N-representability conditions along a potential curve: starting from one C–C σ bond and one C–H σ bond of the molecule CN=C=C(C)O with its C4–C5 bond stretched to 1.75 Å

We compare three geometries.
A. The molecule C₄H₇NO (SMILES CN=C=C(C)O, with its heavy atoms numbered from the left), with its C4–C5 bond stretched from 1.50 to 1.75 Å. Bond lengths in Å: C5–H12 1.09.
B. The molecule C₄H₇NO, with its C4–C5 bond stretched from 1.50 to 2.40 Å. Bond lengths in Å: C5–H12 1.09.
C. The molecule C₄H₇NO, with its C4–C5 bond stretched from 1.50 to 3.45 Å. Bond lengths in Å: C5–H12 1.09.

We keep 4 electrons in 4 localized RHF/6-31G* orbitals, and freeze the other 42. Filled in the mean field: 1 = σ(C5–H12), 2 = σ(C4–C5). Empty: 3 = σ*(C4–C5), 4 = σ*(C5–H12).

H = Σ h_pq E_pq + ½ Σ (pq|rs)(E_pq E_rs − δ_qr E_ps), where E_pq = a_p†a_q + b_p†b_q, and a and b annihilate up and down electrons. Our bounds are for this finite model, defined by these rounded integrals, with h_pq = h_qp, (pq|rs) = (qp|rs) = (rs|pq) and all others zero. Repulsion integrals under 10 were replaced by their mean field. All energies are in millihartree. H leaves out the nuclear repulsion and the frozen electrons' energy, which change with the geometry, so only the gaps can be compared between geometries. Each integral is given at A/B/C.
h11 = −2101/−2021/−1932, h22 = −1979/−1541/−1257, h33 = −1377/−1374/−1287, h44 = −1216/−1121/−1042, h12 = −120/−54/−1, h13 = 58/41/22, h14 = −144/−108/−73, h23 = 149/162/170, h24 = −40/−35/−41, h34 = 51/62/75
(11|11) = 695/702/703, (11|22) = 374/314/251, (11|33) = 408/388/373, (11|44) = 635/638/638, (22|22) = 622/483/410, (22|33) = 581/461/365, (22|44) = 375/308/245, (33|33) = 592/499/424, (33|44) = 411/382/362, (44|44) = 633/634/634
(12|12) = 14/13/12, (13|13) = 21/24/27, (14|14) = 155/155/155, (23|23) = 155/154/157, (24|24) = 14/10/0, (34|34) = 21/20/20
(11|12) = 13/0/−13, (11|23) = −97/−114/−132, (11|24) = 25/24/27, (11|34) = −11/0/0, (22|12) = 21/19/11, (22|13) = −29/−21/−11, (22|14) = 78/54/36, (22|23) = 28/49/77, (22|34) = −10/−10/−10, (33|12) = 16/15/10, (33|13) = −22/−16/0, (33|14) = 95/86/81, (33|23) = 0/−14/−40, (44|12) = 0/0/−14, (44|14) = −14/−18/−21, (44|23) = −100/−112/−126, (44|24) = 18/21/26, (44|34) = 0/0/10
(12|13) = −16/−17/−17, (12|14) = 10/13/14, (12|24) = 11/0/0, (12|34) = −13/−12/−11, (13|24) = −12/−11/−10, (13|34) = 18/19/19, (14|23) = −39/−39/−40, (23|24) = 0/0/−12, (23|34) = 0/0/−10, (24|34) = −16/−13/−10

We want one set of conditions that bounds the energy E of the lowest singlet well at all three geometries. Which are needed where? The variational 2-RDM (two-electron reduced density matrix) lower bound, or bootstrap, is a semidefinite program. Its unknowns are the one- and two-body moments (expectation values), and it minimizes ⟨H⟩ under conditions that the true state meets. The moments that it finds, the minimizer, need not be those of any state. They can be taken real, and averaged over spin rotations. We start with the sum rules ⟨N⟩ = 4, ⟨E_pq N⟩ = 4⟨E_pq⟩ and ⟨S²⟩ = 0, and with ⟨O†O⟩ ≥ 0 for every O that removes two electrons (the P condition), adds two (Q) or moves one (G). At each step we try further conditions, going on to larger ones, up to a limit, if none gains much. We shortlist them by their results, and from that list keep the cheapest that lowers the largest gap at least half as much as the best.

For orbital 1, say, α1 = a1†a1, β1 = b1†b1, α1′ = 1 − α1, n1 = E11, m1 = 2 − n1, S1 is its spin, and z1, s1 and d1 project on zero, single and double occupation. Numbers are computed in floating point unless they are called proved. Proved bounds are rounded outwards. Unproved energies and gains can be off by 1 in their last digit, as we round them so that they add up. Working uses the printed numbers, an expectation value given without working uses the unrounded moments, and a 0 may be a small number rounded.

The upper bounds come from trial states. Their main configurations are given as the number of electrons in each orbital, with their weights rounded down.
At A, the lowest singlet eigenvector is at −5409.717, with 2200 97.7%, 2020 1.3%, 0202 0.77%, 1111 0.12%.
At B, the lowest singlet eigenvector is at −4762.756, with 2200 93.3%, 2020 5.3%, 0202 0.73%, 2110 0.21%, 1111 0.17%, 0022 0.04%.
At C, the lowest singlet eigenvector is at −4366.820, with 2200 82.4%, 2020 13.4%, 2110 2.7%, 0202 0.65%, 2011 0.26%, 1111 0.25%.

Step 1. P, Q and G leave gaps of 1.120, 1.559 and 2.383.

We look at A. We show a few of the moments, rounded, in units of 10⁻⁵. We mostly pick ones that differ a lot from the trial state's, or that a test below depends on.
moment | meaning | trial state | minimizer
z2 | σ(C4–C5) empty | 1365 | 1441
m1m2 | holes in σ(C5–H12) times holes in σ(C4–C5) | 191 | 481
m2n4 | holes in σ(C4–C5) times electrons in σ*(C5–H12) | 198 | 477
n3n4 | electrons in σ*(C4–C5) times electrons in σ*(C5–H12) | 179 | 479
E32² | a pair from σ(C4–C5) to σ*(C4–C5) | −23156 | −23633
E41² | a pair from σ(C5–H12) to σ*(C5–H12) | −17714 | −18276
E21E43 | electrons from σ(C5–H12) to σ(C4–C5) and from σ*(C4–C5) to σ*(C5–H12) | 1303 | 1627
Against the trial state, the minimizer changes the terms of H that move no electrons by +1.07. Among the others, it saves most on moving a pair from σ(C5–H12) to σ*(C5–H12) (−0.87), then a pair from σ(C4–C5) to σ*(C4–C5) (−0.74), then two electrons from σ(C5–H12) and σ(C4–C5) to σ*(C4–C5) and σ*(C5–H12) (−0.32).

To find the numbered tests, we scan thousands of simple inequalities at the minimizer, and pick a few that it breaks, favouring short ones with a large estimated gain. For contrast, we sometimes add one that it meets.

Erdahl's T2 condition is ⟨O†O + OO†⟩ ≥ 0 for any sum O of products of a creator followed by two annihilators. The three-body terms cancel.
(1) This tests the amplitude for moving two electrons from σ(C5–H12) and σ*(C4–C5) to σ(C4–C5) and σ*(C5–H12) with the T2 operators u = b2†a2a3, v = b2†a1a4 and w = b1†a2a4, writing (u,v) for ⟨u†v + vu†⟩.
(u,u) = ⟨α2β2′α3 + α2′β2α3′⟩ = ⟨α2′ − α2′β2′ − α2′α3 + β2′α3⟩ = 1475 − 1441 − 1474 + 1444 = 4
(v,v) = ⟨α1β2′α4 + α1′β2α4′⟩ = ⟨α1′ − α1′β2′ − α1′α4 + β2′α4⟩ = 904 − 134 − 900 + 131 = 1
(w,w) = ⟨β1′α2α4 + β1α2′α4′⟩ = ⟨α2′ − β1′α2′ + β1′α4 − α2′α4⟩ = 1475 − 134 + 869 − 108 = 2102
(u,v) = ⟨a1†a4†a3a2⟩ = 2
(u,w) = ⟨−a4†b2†b1a3⟩ = −337
(v,w) = ⟨−a2†b2†b1a1⟩ = −296
For O = 5u + 3v + w, (O,O) = 25(4) + 9(1) + 2102 + 30(2) + 10(−337) + 6(−296) = −2875, which is impossible. The trial state gives 256.

(2) Let T = S1 + S3 + S4, the spin of σ(C5–H12), σ*(C4–C5) and σ*(C5–H12), and X = s4 − s1 − s3. If just 4 is singly occupied, X = 1 and a spin is left over, so T² ≥ ¾. Otherwise X ≤ 0. So T² ≥ ¾X.
⟨T² − ¾X⟩ = ⟨(3/2) s1 + (3/2) s3 + 2 S1·S3 + 2 S1·S4 + 2 S3·S4⟩ = (3/2)(64) + (3/2)(61) + 2(39) + 2(−46) + 2(−40) = 93.5, so it holds. The trial state gives 212.

We look at B. The unit is now 10⁻⁴.
moment | meaning | trial state | minimizer
z1 | σ(C5–H12) empty | 80 | 94
m1m2 | holes in σ(C5–H12) times holes in σ(C4–C5) | 40 | 112
n3n4 | electrons in σ*(C4–C5) times electrons in σ*(C5–H12) | 42 | 115
S1·S3 | spin correlation of σ(C5–H12) and σ*(C4–C5) | 4 | 5
E41² | a pair from σ(C5–H12) to σ*(C5–H12) | −1763 | −1841
Against the trial state, the minimizer changes the terms of H that move no electrons by +1.76. Among the others, it saves most on moving a pair from σ(C5–H12) to σ*(C5–H12) (−1.21), then two electrons from σ(C5–H12) and σ(C4–C5) to σ*(C4–C5) and σ*(C5–H12) (−1.07), then a pair from σ(C5–H12) to σ*(C4–C5) (−0.71).

(3) The spin of σ*(C4–C5) can couple to σ(C5–H12) only while that holds one electron, and S1·S3 is −¾ in a singlet and ¼ in a triplet. So S1·S3 ≤ ¼ s1.
⟨¼ s1 − S1·S3⟩ = ¼(9) − 5 = −2.75, which is impossible. The trial state gives 1.2. Mixing in 2.75/3.95 ≈ 70% of the trial state would repair it, so alone it can close at most that much of the gap.

We look at C.
moment | meaning | trial state | minimizer
d4 | σ*(C5–H12) doubly occupied | 79 | 99
m1m2 | holes in σ(C5–H12) times holes in σ(C4–C5) | 88 | 177
n3n4 | electrons in σ*(C4–C5) times electrons in σ*(C5–H12) | 113 | 203
E41² | a pair from σ(C5–H12) to σ*(C5–H12) | −1767 | −1905
E21E43 | electrons from σ(C5–H12) to σ(C4–C5) and from σ*(C4–C5) to σ*(C5–H12) | 409 | 586
Against the trial state, the minimizer changes the terms of H that move no electrons by +2.40. Among the others, it saves most on moving a pair from σ(C5–H12) to σ*(C5–H12) (−2.13), then two electrons from σ(C5–H12) and σ(C4–C5) to σ*(C4–C5) and σ*(C5–H12) (−0.91), then a pair from σ(C5–H12) to σ*(C4–C5) (−0.90).

(4) This tests the amplitude for moving an electron from σ*(C4–C5) to σ*(C5–H12) with the T2 operators u = b3†a2a3, v = b4†a1a4 and w = b4†a1a3.
(u,u) = ⟨α2α3β3′ + α2′α3′β3⟩ = ⟨α3 − α2′α3 + α2′β3 − α3β3⟩ = 1532 − 1529 + 1391 − 1378 = 16
(v,v) = ⟨α1α4β4′ + α1′α4′β4⟩ = ⟨α4 − α1′α4 + α1′β4 − α4β4⟩ = 123 − 109 + 102 − 99 = 17
(w,w) = ⟨α1α3β4′ + α1′α3′β4⟩ = ⟨α3 − α1′α3 + α1′β4 − α3β4⟩ = 1532 − 44 + 102 − 60 = 1530
(u,v) = 0
(u,w) = ⟨−a2†b4†b3a1⟩ = −147
(v,w) = ⟨a4†a3 − a4†a3α1′ − a4†a3β4⟩ = −149 − (−5) − 9 = −153
For O = 6u + 6v + w, (O,O) = 36(16) + 36(17) + 1530 + 72(0) + 12(−147) + 12(−153) = −882, which is impossible. The trial state gives 309. So alone it can close at most 882/1191 ≈ 74% of the gap.

T1 is like T2, but for products of three annihilators. Braces limit O to some orbitals. Three sets in braces give the orbitals for each of O's three factors. Doublet or quartet limits O to that spin. We can ask that a few orbitals have a positive reduced density matrix, with only the electron numbers and spins that the other orbitals can complete. Its higher moments are new unknowns, shared with any other condition on those orbitals.
A condition's cost is its number of Lagrange multipliers: one for an equation or inequality, and r(r + 1)/2 for each spin block with r rows, which makes 424 for P, Q and G. Its gain is the rise in the bound when we add it and solve again.
To search for good orbitals for a type of condition, we estimate the gains of many choices at one geometry, solve with up to three of the most promising, and list the best at that geometry. Other candidates may just take the orbitals of a numbered test. In all we solve with 17 conditions, and list 11.
condition | cost | gain at A | gain at B | gain at C | largest gap
(1) alone | 1 | 0.684 | 0.642 | 0.034 | 2.349
(2) alone | 1 | 0.000 | 0.000 | 0.000 | 2.383
(3) alone | 1 | 0.047 | 0.033 | 0.000 | 2.383
(4) alone | 1 | 0.118 | 0.212 | 0.656 | 1.727
T1 on {2,3} | 3 | 0.000 | 0.000 | 0.022 | 2.361
(1) with any coefficients | 6 | 0.802 | 0.875 | 0.279 | 2.104
(4) with any coefficients | 6 | 0.344 | 0.357 | 0.691 | 1.692
quartet T1 | 10 | 0.000 | 0.000 | 0.000 | 2.383
density matrix of {1,3} | 15 | 0.051 | 0.044 | 0.002 | 2.381
quartet T2 on {1,3}†{1,4}{2,4} | 21 | 0.169 | 0.212 | 0.396 | 1.987
quartet T2 on {1,2}†{2,4}{3,4} | 21 | 0.262 | 0.240 | 0.510 | 1.873
We keep (4) alone, and the gaps become 1.002, 1.347 and 1.727.

Step 2. The largest gap is at C.
moment | meaning | trial state | minimizer
m2 | holes in σ(C4–C5) | 3074 | 3073
m1n3 | holes in σ(C5–H12) times electrons in σ*(C4–C5) | 97 | 192
m2n3 | holes in σ(C4–C5) times electrons in σ*(C4–C5) | 5787 | 5801
n3n4 | electrons in σ*(C4–C5) times electrons in σ*(C5–H12) | 113 | 205
E31E42 | electrons from σ(C5–H12) to σ*(C4–C5) and from σ(C4–C5) to σ*(C5–H12) | 308 | 572

(5) X = α3 + β3 − α2′ takes integer values, so X(X − 1) ≥ 0.
⟨½X(X − 1)⟩ = ⟨α2′ − α2′α3 − α2′β3 + α3β3⟩ = 1536 − 1520 − 1380 + 1362 = −2, which is impossible. The trial state gives 4.4.

(6) This tests the amplitude for moving a pair from σ(C5–H12) to σ*(C4–C5) with the T2 operators u = b3†a1a4 and v = b1†a3a4.
(u,u) = ⟨α1β3′α4 + α1′β3α4′⟩ = ⟨α4 + α1′β3 − α1′α4 − β3α4⟩ = 119 + 48 − 102 − 66 = −1, which is already impossible
(v,v) = ⟨β1′α3α4 + β1α3′α4′⟩ = ⟨1 − β1′ − α3 − α4 + β1′α3 + β1′α4 + α3α4⟩ = 10000 − 114 − 1532 − 119 + 48 + 96 + 36 = 8415
(u,v) = ⟨−a3†b3†b1a1⟩ = 311
For O = 20u − v, (O,O) = 400(−1) + 8415 − 40(311) = −4425, which is impossible. The trial state gives 5565. So alone it can close at most 4425/9990 ≈ 44% of the gap.

We solve with 11 conditions, and list 8.
condition | cost | gain at A | gain at B | gain at C | largest gap
(6) alone | 1 | 0.000 | 0.040 | 0.182 | 1.545
(6) with any coefficients | 3 | 0.117 | 0.334 | 0.345 | 1.382
T1 on {2,3} | 3 | 0.000 | 0.000 | 0.062 | 1.665
(5) for every choice of orbitals | 12 | 0.005 | 0.001 | 0.010 | 1.717
density matrix of {1,3} | 15 | 0.040 | 0.003 | 0.000 | 1.727
density matrix of {1,4} | 15 | 0.005 | 0.029 | 0.000 | 1.727
density matrix of {2,3} | 15 | 0.000 | 0.028 | 0.062 | 1.665
quartet T2 on {1,2,3}†{4}{1,3} | 21 | 0.234 | 0.447 | 0.586 | 1.141
We keep (6) with any coefficients, and the gaps become 0.885, 1.013 and 1.382.

Step 3. The largest gap is at C.
moment | meaning | trial state | minimizer
z1 | σ(C5–H12) empty | 81 | 90
m1n3 | holes in σ(C5–H12) times electrons in σ*(C4–C5) | 97 | 174
n3n4 | electrons in σ*(C4–C5) times electrons in σ*(C5–H12) | 113 | 181
E31E12 | electrons from σ(C5–H12) to σ*(C4–C5) and from σ(C4–C5) to σ(C5–H12) | 8 | 35
E31E42 | electrons from σ(C5–H12) to σ*(C4–C5) and from σ(C4–C5) to σ*(C5–H12) | 308 | 515

(7) This tests the amplitude for moving an electron from σ(C4–C5) to σ*(C4–C5) with the T2 operators u = b1†a1a2, v = b2†a2a3 and w = b2†a2a4.
(u,u) = ⟨α1β1′α2 + α1′β1α2′⟩ = ⟨β1′ − α1′β1′ + α1′α2′ − β1′α2′⟩ = 111 − 90 + 30 − 45 = 6
(v,v) = ⟨α2β2′α3 + α2′β2α3′⟩ = ⟨α2′ − α2′β2′ − α2′α3 + β2′α3⟩ = 1545 − 1389 − 1520 + 1382 = 18
(w,w) = ⟨α2β2′α4 + α2′β2α4′⟩ = ⟨α2′ − α2′β2′ − α2′α4 + β2′α4⟩ = 1545 − 1389 − 54 + 51 = 153
(u,v) = ⟨a3†b1†b2a1⟩ = 15
(u,w) = ⟨a4†b1†b2a1⟩ = −3
(v,w) = ⟨−a4†a3α2′ + a4†a3β2′⟩ = −(−181) + (−157) = 24
For O = 7u − 5v + w, (O,O) = 49(6) + 25(18) + 153 − 70(15) + 14(−3) − 10(24) = −435, which is impossible. The trial state gives 120. So alone it can close at most 435/555 ≈ 78% of the gap.

T2′ extends T2 by letting each of its two squares add its own single annihilators, on any of the same orbitals, to O.
We solve with 27 conditions, and list 11.
condition | cost | gain at A | gain at B | gain at C | largest gap
(7) alone | 1 | 0.000 | 0.001 | 0.025 | 1.357
T1 on {1,2} | 3 | 0.000 | 0.000 | 0.000 | 1.382
(7) with any coefficients | 6 | 0.000 | 0.004 | 0.025 | 1.357
density matrix of {1,2} | 15 | 0.000 | 0.000 | 0.000 | 1.382
quartet T2 on {1,2}†{1,4}{2,4} | 21 | 0.148 | 0.137 | 0.039 | 1.343
T1 on {3}{1,2}{1,2,3} | 22 | 0.162 | 0.111 | 0.033 | 1.349
T1 on {4}{1,2}{1,2,4} | 22 | 0.059 | 0.052 | 0.026 | 1.356
T1 on {1,2,3} | 37 | 0.244 | 0.190 | 0.272 | 1.110
quartet T2 on {1,3,4}†{1,3}{2,3} | 45 | 0.487 | 0.290 | 0.194 | 1.188
density matrix of {1,3,4} | 78 | 0.518 | 0.425 | 0.796 | 0.588
T2′ on {1,4}†{2,3}{2,3} | 139 | 0.250 | 0.263 | 0.078 | 1.304
We keep the density matrix of {1,3,4}, and the gaps become 0.367, 0.588 and 0.586.

Step 4. The largest gap is at B. The unit is now 10⁻⁵.
moment | meaning | trial state | minimizer
z2 | σ(C4–C5) empty | 5439 | 5497
m1m2 | holes in σ(C5–H12) times holes in σ(C4–C5) | 396 | 762
m1n3 | holes in σ(C5–H12) times electrons in σ*(C4–C5) | 467 | 858
E21E43 | electrons from σ(C5–H12) to σ(C4–C5) and from σ*(C4–C5) to σ*(C5–H12) | 2496 | 3024
E41E32 | electrons from σ(C5–H12) to σ*(C5–H12) and from σ(C4–C5) to σ*(C4–C5) | 6256 | 7060

(8) This tests the amplitude for moving two electrons from σ(C5–H12) and σ*(C4–C5) to σ(C4–C5) and σ*(C5–H12) with the T2 operators u = b2†a2a3 and v = b1†a2a4.
(u,u) = ⟨α2β2′α3 + α2′β2α3′⟩ = ⟨α2′ − α2′β2′ − α2′α3 + β2′α3⟩ = 5674 − 5497 − 5646 + 5509 = 40
(v,v) = ⟨β1′α2α4 + β1α2′α4′⟩ = ⟨α2′ − β1′α2′ + β1′α4 − α2′α4⟩ = 5674 − 214 + 852 − 195 = 6117
(u,v) = ⟨−a4†b2†b1a3⟩ = −632
For O = 11u + v, (O,O) = 121(40) + 6117 + 22(−632) = −2947, which is impossible. The trial state gives 1680.

We solve with 14 conditions, and list 7.
condition | cost | gain at A | gain at B | gain at C | largest gap
quartet T1 | 10 | 0.000 | 0.000 | 0.000 | 0.588
(8) for every choice of orbitals | 24 | 0.162 | 0.132 | 0.000 | 0.586
T1 on {1,2,3} | 37 | 0.029 | 0.030 | 0.055 | 0.558
T2 on {1,2} | 39 | 0.000 | 0.000 | 0.000 | 0.588
T2 on {1,2}†{2}{3,4} | 46 | 0.116 | 0.172 | 0.072 | 0.514
quartet T2 on {1,3,4}†{2,3}{1,3,4} | 120 | 0.322 | 0.492 | 0.445 | 0.141
T1 on {1,4}{3,4}{1,2,3} | 130 | 0.331 | 0.522 | 0.486 | 0.100
We keep quartet T2 on {1,3,4}†{2,3}{1,3,4}, and the gaps become 0.045, 0.096 and 0.141.

The non-parallelity error, the largest gap less the smallest, has gone from 1.263 to 0.096. For comparison, P, Q and G would leave 0.041, 0.057 and 0.058 with all of T1 at a cost of 220, or 0.002, 0.001 and 0.000 with all of T2′ at a cost of 2928.

For the conditions that we kept, the Lagrange multipliers write H as a constant plus terms with nonnegative expectation values (a sum-of-squares certificate, too long to print). Rounding them and the trial states, checking in exact arithmetic and rounding the result outwards proves −5409.762 ≤ E(A) ≤ −5409.716, −4762.853 ≤ E(B) ≤ −4762.756 and −4366.961 ≤ E(C) ≤ −4366.819.
Evaluating the certificate in the trial state shows where the remaining gap at C is, rounded so as to add up: 0.011 in P, 0.030 in Q, 0.057 in G, 0.006 in the density matrix of {1,3,4} and 0.037 in quartet T2 on {1,3,4}†{2,3}{1,3,4}. The other conditions have under 0.001 each.